Thermal correlation of the spin-½ XXZ model on the square lattice with two types of bond at T = 20

The infinite square lattice has sites A and B in each cell (x,y). With a bare letter meaning cell 0, the bonds of type 1 are the translates of A–B, A–B(−1,0) and A–B(0,−1); those of type 2 are the translates of A–B(−1,−1). Each site has Pauli matrices X, Y, Z, and H is the sum of −XᵢXⱼ − YᵢYⱼ − 3 ZᵢZⱼ over bonds of type 1 and −(1/2) XᵢXⱼ − (1/2) YᵢYⱼ − (3/2) ZᵢZⱼ over bonds of type 2. Bound ⟨Z₁Z₂⟩, where spin 1 is on A and spin 2 is on B, in any equilibrium state at temperature T = 20 that has all of H's symmetries.

Bounds are rounded outwards (lower ones down, upper ones up), unless marked "about". Gaps come from the printed numbers.

In equilibrium no local operator a can lower the free energy, which gives the energy–entropy balance ⟨a†[H,a]⟩/T ≥ ⟨a†a⟩ ln(⟨a†a⟩/⟨aa†⟩). The right side is convex, and so at least its tangent (1 + t)⟨a†a⟩ − c⟨aa†⟩ whenever c ≥ eᵗ.

Number the nearby sites 3 = B(−1,0), 4 = B(0,−1), 5 = B(−1,−1), 6 = A(1,0), 7 = A(0,1), 8 = A(1,1). Then [H, X₁] = 2iZ₁Y₂ − 6iY₁Z₂ + 2iZ₁Y₃ − 6iY₁Z₃ + 2iZ₁Y₄ − 6iY₁Z₄ + iZ₁Y₅ − 3iY₁Z₅ and [H, Z₁] = 2iY₁X₂ − 2iX₁Y₂ + 2iY₁X₃ − 2iX₁Y₃ + 2iY₁X₄ − 2iX₁Y₄ + iY₁X₅ − iX₁Y₅, and so on. Symmetry, with complex conjugation, reduces the averages needed below to m₁ = ⟨Z₁Z₂⟩, m₂ = ⟨X₁X₂⟩, m₃ = ⟨X₁X₃⟩, m₄ = ⟨Z₁Z₃⟩, m₅ = ⟨X₁X₅⟩, m₆ = ⟨Z₁Z₅⟩, m₇ = ⟨Z₂Z₃⟩, m₈ = ⟨Z₂Z₅⟩, m₉ = ⟨X₂X₃⟩ and m₁₀ = ⟨X₂X₅⟩. Each inequality is scaled to whole numbers.

For a lower bound:
a = X₂ + iZ₁Y₂ has ⟨a†a⟩ = 2 − 2m₁, ⟨aa†⟩ = 2 + 2m₁ and ⟨a†[H,a]⟩ = −12 + 12m₁ + 8m₂ + 16m₃ + 24m₄ + 4m₅ + 6m₆ − 24m₇ − 6m₈, and with t = 1/2, c = 5/3 gives −8 + 208m₁ + 12m₂ + 24m₃ + 36m₄ + 6m₅ + 9m₆ − 36m₇ − 9m₈ ≥ 0.
a = X₂ + X₁ + iY₁Z₂ + iZ₁Y₂ has ⟨a†a⟩ = 4 − 4m₁ + 8m₂, ⟨aa†⟩ = 4 + 4m₁ and ⟨a†[H,a]⟩ = −16 + 16m₁ − 32m₂ + 32m₃ + 48m₄ + 8m₅ + 12m₆ − 48m₇ − 12m₈ + 32m₉ + 8m₁₀, and with t = 1, c = 11/4 gives 11 + 99m₁ − 88m₂ + 8m₃ + 12m₄ + 2m₅ + 3m₆ − 12m₇ − 3m₈ + 8m₉ + 2m₁₀ ≥ 0.
The positive operator (1 + Z₂Z₅)(1 − Z₁Z₅) gives 1 − m₁ − m₆ + m₈ ≥ 0.
The positive operator (1 + Z₂Z₃)(1 − Z₁Z₃) gives 1 − m₁ − m₄ + m₇ ≥ 0.
The positive operator (1 − X₁X₃)(1 − Y₁Y₃) gives 1 − 2m₃ − m₄ ≥ 0.
Added with weights 7, 1, 64, 171, 86, these make 276 + 1320m₁ − 4m₂ + 4m₃ + 7m₄ + 44m₅ + 2m₆ − 93m₇ − 2m₈ + 8m₉ + 2m₁₀ ≥ 0. As no m exceeds 1 in size, m₁ ≥ −221/660, about −0.335.

For an upper bound:
a = X₂ + X₁ − iY₁Z₂ − iZ₁Y₂ has ⟨a†a⟩ = 4 + 4m₁, ⟨aa†⟩ = 4 − 4m₁ + 8m₂ and ⟨a†[H,a]⟩ = 16 + 16m₁ + 32m₃ + 48m₄ + 8m₅ + 12m₆ + 48m₇ + 12m₈, and with t = 1, c = 11/4 gives 19 − 91m₁ + 110m₂ + 8m₃ + 12m₄ + 2m₅ + 3m₆ + 12m₇ + 3m₈ ≥ 0.
a = X₂ − X₁ + iY₁Z₂ − iZ₁Y₂ has ⟨a†a⟩ = 4 + 4m₁, ⟨aa†⟩ = 4 − 4m₁ − 8m₂ and ⟨a†[H,a]⟩ = 32 + 32m₁ + 32m₃ + 48m₄ + 8m₅ + 12m₆ + 48m₇ + 12m₈, and with t = 3/2, c = 9/2 gives 48 − 132m₁ − 180m₂ + 8m₃ + 12m₄ + 2m₅ + 3m₆ + 12m₇ + 3m₈ ≥ 0.
The positive operator (1 − X₁X₅)(1 − Y₁Y₅) gives 1 − 2m₅ − m₆ ≥ 0.
The positive operator (1 − Z₂Z₃)(1 − Z₁Z₃) gives 1 + m₁ − m₄ − m₇ ≥ 0.
The positive operator (1 − X₁X₃)(1 − Y₁Y₃) gives 1 − 2m₃ − m₄ ≥ 0.
Added with weights 13, 8, 20, 162, 81, these make 894 − 2077m₁ − 10m₂ + 6m₃ + 9m₄ + 2m₅ + 43m₆ + 90m₇ + 63m₈ ≥ 0. As no m exceeds 1 in size, m₁ ≤ 1117/2077, about 0.538.

Imposing this for every a on k connected sites, at 12 equally spaced t up to ±0.6875, with stationarity and positive density matrices on k + 1 sites, is a semidefinite program. Gaps are relative to a 14-site cluster's uncertified 0.15.
k | shapes of k sites | unknown averages | m₁ ≥ | m₁ ≤ | gap | time
1 | 1 | 6 | −1.000 | 1.000 | 1333% | 0.1 s
2 | 3 | 12 | −0.015 | 0.328 | 229% | 0.4 s
3 | 4 | 169 | 0.063 | 0.247 | 123% | 5 s

At k = 3, the range is [−1.000, 1.000] without the balance inequalities, [0.026, 0.858] with only the negative t, [0.050, 0.249] with only the positive t, and [0.060, 0.261] with four t up to ±0.5625. Leaving out stationarity changes neither end by as much as 0.001. At other temperatures, with the t spaced to suit, it is [0.032, 0.042] at T = 80, [0.055, 0.094] at T = 40, [−0.013, 0.666] at T = 10 and [−0.207, 0.992] at T = 5.